TE gap above band 4 of a rectangular photonic crystal of round holes, with plane group p2mg

Light in the plane of an infinite crystal obeys −∇·(∇H/ε) = (2πν)² H, for the field perpendicular to the plane, where ν is 1 over the vacuum wavelength. The cell is spanned by perpendicular vectors of lengths 1 and 0.8. With centres in fractional coordinates, ε = 1 in discs of radius 0.19 centred at (0, 1/2) and (1/2, 1/2); ε = 1 in discs of radius 0.14 centred at (1/4, 0.95) and (3/4, 0.05); and ε = 9 elsewhere. Bound max ν₄(k) and min ν₅(k) over the Brillouin zone.

Bounds, including that on |k|, are rounded outwards (lower ones down, upper ones up). So are the percentages that bound gap/midgap, which come from the printed bounds on ν.

Wave vectors are listed in the reciprocal basis, so exp(2πi G·r) is periodic for integers G = (h, j), and |G|² = h² + 1.5625j². The discs fill f = 2×π×0.19²/0.8 ≈ 0.28353 and 2×π×0.14²/0.8 ≈ 0.15394 of the cell. So 1/ε has mean 0.5000 and Fourier coefficients (8/9) × Σ f F S, where F = 2J₁(x)/x at x = 2π|G| × radius, and S is the mean of exp(−2πi G·r) over the centres. These are the first few, with each entry calculated from unrounded values:

G | G² | x | F | S | coefficient
(1, 0) | 1 | 1.19, 0.88 | 0.832, 0.906 | 0, 0 | 0
(0, 1) | 1.5625 | 1.49, 1.10 | 0.746, 0.856 | −1, 0.951 | −0.0767
(1, 1) | 2.5625 | 1.91, 1.41 | 0.608, 0.772 | 0, 0.309 | 0.0326
(2, 0) | 4 | 2.39, 1.76 | 0.438, 0.660 | 1, −1 | 0.0201
(2, 1) | 5.5625 | 2.82, 2.07 | 0.287, 0.550 | −1, −0.951 | −0.1440
(0, 2) | 6.25 | 2.98, 2.20 | 0.231, 0.506 | 1, 0.809 | 0.1142
(1, 2) | 7.25 | 3.21, 2.37 | 0.159, 0.445 | 0, 0.588 | 0.0358

Write [g] for a function's matrix in the kept plane waves. Ritz's method, with [1/ε], gives upper bounds. By Cauchy–Schwarz, multiplication by a positive g is at least the operator that is [1/g]⁻¹ on those waves and 0 on the rest. Apply that to g = 1/ε − 1/c, with a constant c > 9. The omitted waves then decouple and see ε = c. So replacing [1/ε] by 1/c + [1/g]⁻¹ gives lower bounds, so long as each omitted wave has |k + G|² ≥ cν².

Symmetry and time reversal leave 1/4 of the zone, a quadrilateral with corners Γ = (0, 0), X = (1/2, 0), Y = (0, 1/2) and S = (1/2, 1/2). There |k| ≤ 0.801, so c = (least omitted |G| − 0.801)²/0.8², rounded down, serves up to ν = 0.8. The usual inverse rule, [ε]⁻¹, is the limit c → ∞, which has no such guarantee. Where a coarse search puts the edges:

waves | next G² | c | ν₄ at (3/8, 0) | ν₅ at Y | ν₅ by the inverse rule | time
21 | 9 | 7.55 | ≤ 0.765, no lower bound | ≤ 0.900, no lower bound | 0.628 | 4 ms
59 | 25 | 27.5 | [0.527, 0.627] | [0.626, 0.806] | 0.644 | 10 ms
199 | 80.5625 | 104 | [0.534, 0.564] | [0.647, 0.707] | 0.649 | 47 ms
603 | 239.0625 | 335 | [0.535, 0.551] | [0.651, 0.683] | 0.652 | 0.7 s

With 603 waves, the symmetry points and corners have:

k | vacuum ν² | ν₄ | ν₅
Γ | 0, 1 (×2), 25/16 (×2) | [0.503, 0.521] | [0.726, 0.756]
X | 1/4 (×2), 29/16 (×4) | [0.533, 0.550] | [0.738, 0.773]
Y | 0.39 (×2), 1.39 (×4) | [0.470, 0.487] | [0.651, 0.683]
S | 0.64 (×4), 2.64 (×4) | [0.387, 0.404] | [0.754, 0.787]

The quadratic form is convex in k. So on a triangle, the top Ritz value in the centre's four lowest states is greatest at a corner, and bounds ν₄ from above. Five triangles give ν₄ ≤ 0.618:

corners | its ν there
Γ, Y, (1/4, 1/4) | 0.603, 0.559, 0.543
Γ, X, (1/4, 1/4) | 0.561, 0.618, 0.550
(1/4, 1/4), Y, S | 0.540, 0.555, 0.461
(1/4, 1/4), X, (1/2, 1/4) | 0.540, 0.600, 0.512
(1/4, 1/4), (1/2, 1/4), S | 0.549, 0.504, 0.433

For ν₅, take the lower-bound form, replace it by its tangent in k at the centre, and add a large penalty, of rank four, on its own four lowest states there. The least eigenvalue is then at most ν₅², and concave in k, so it's least at a corner. Five triangles give ν₅ ≥ 0.632:

corners | its ν there
Γ, (0, 1/4), (1/4, 1/4) | 0.698, 0.678, 0.667
Γ, X, S | 0.653, 0.705, 0.697
(0, 1/4), Y, (1/4, 1/4) | 0.675, 0.632, 0.682
(1/4, 1/4), Y, (1/4, 1/2) | 0.685, 0.632, 0.679
(1/4, 1/4), (1/4, 1/2), S | 0.674, 0.682, 0.745

Now bisect the worst cell repeatedly, each half keeping its parent's bound if that is better.

triangles | max ν₄ ≤ | min ν₅ ≥ | gap/midgap ≥ | time
2 + 2 | 0.648 | 0.623 | not proved | 0.6 s
5 + 5 | 0.618 | 0.632 | 2.2% | 2.1 s
20 + 20 | 0.556 | 0.651 | 15.7% | 9.3 s
80 + 20 | 0.552 | 0.651 | 16.4% | 15 s

So 0.552 < ν < 0.651 has no TE mode. Conversely ν₄ ≥ 0.535 at (3/8, 0) and ν₅ ≤ 0.683 at Y, which encloses both edges and limits the ratio to 24.4%. Before rounding, the cutoff's uncertainty in those two levels makes up nearly all of the enclosures' combined width. The Ritz states of ν₄ at X and ν₅ at Y hold 91% and 68% of their electric energy where ε = 9.

With 293 waves and other sizes:

radius | max ν₄ | min ν₅
0.175, 0.125 | [0.508, 0.530] | [0.593, 0.632]
0.185, 0.135 | [0.523, 0.547] | [0.628, 0.675]
0.195, 0.145 | [0.542, 0.571] | [0.669, 0.723]
0.205, 0.155 | [0.567, 0.607] | [0.715, 0.776]

Raising ε anywhere lowers every frequency, so 0.571 < ν < 0.628 stays free of TE modes even if each radius errs independently by up to 0.005.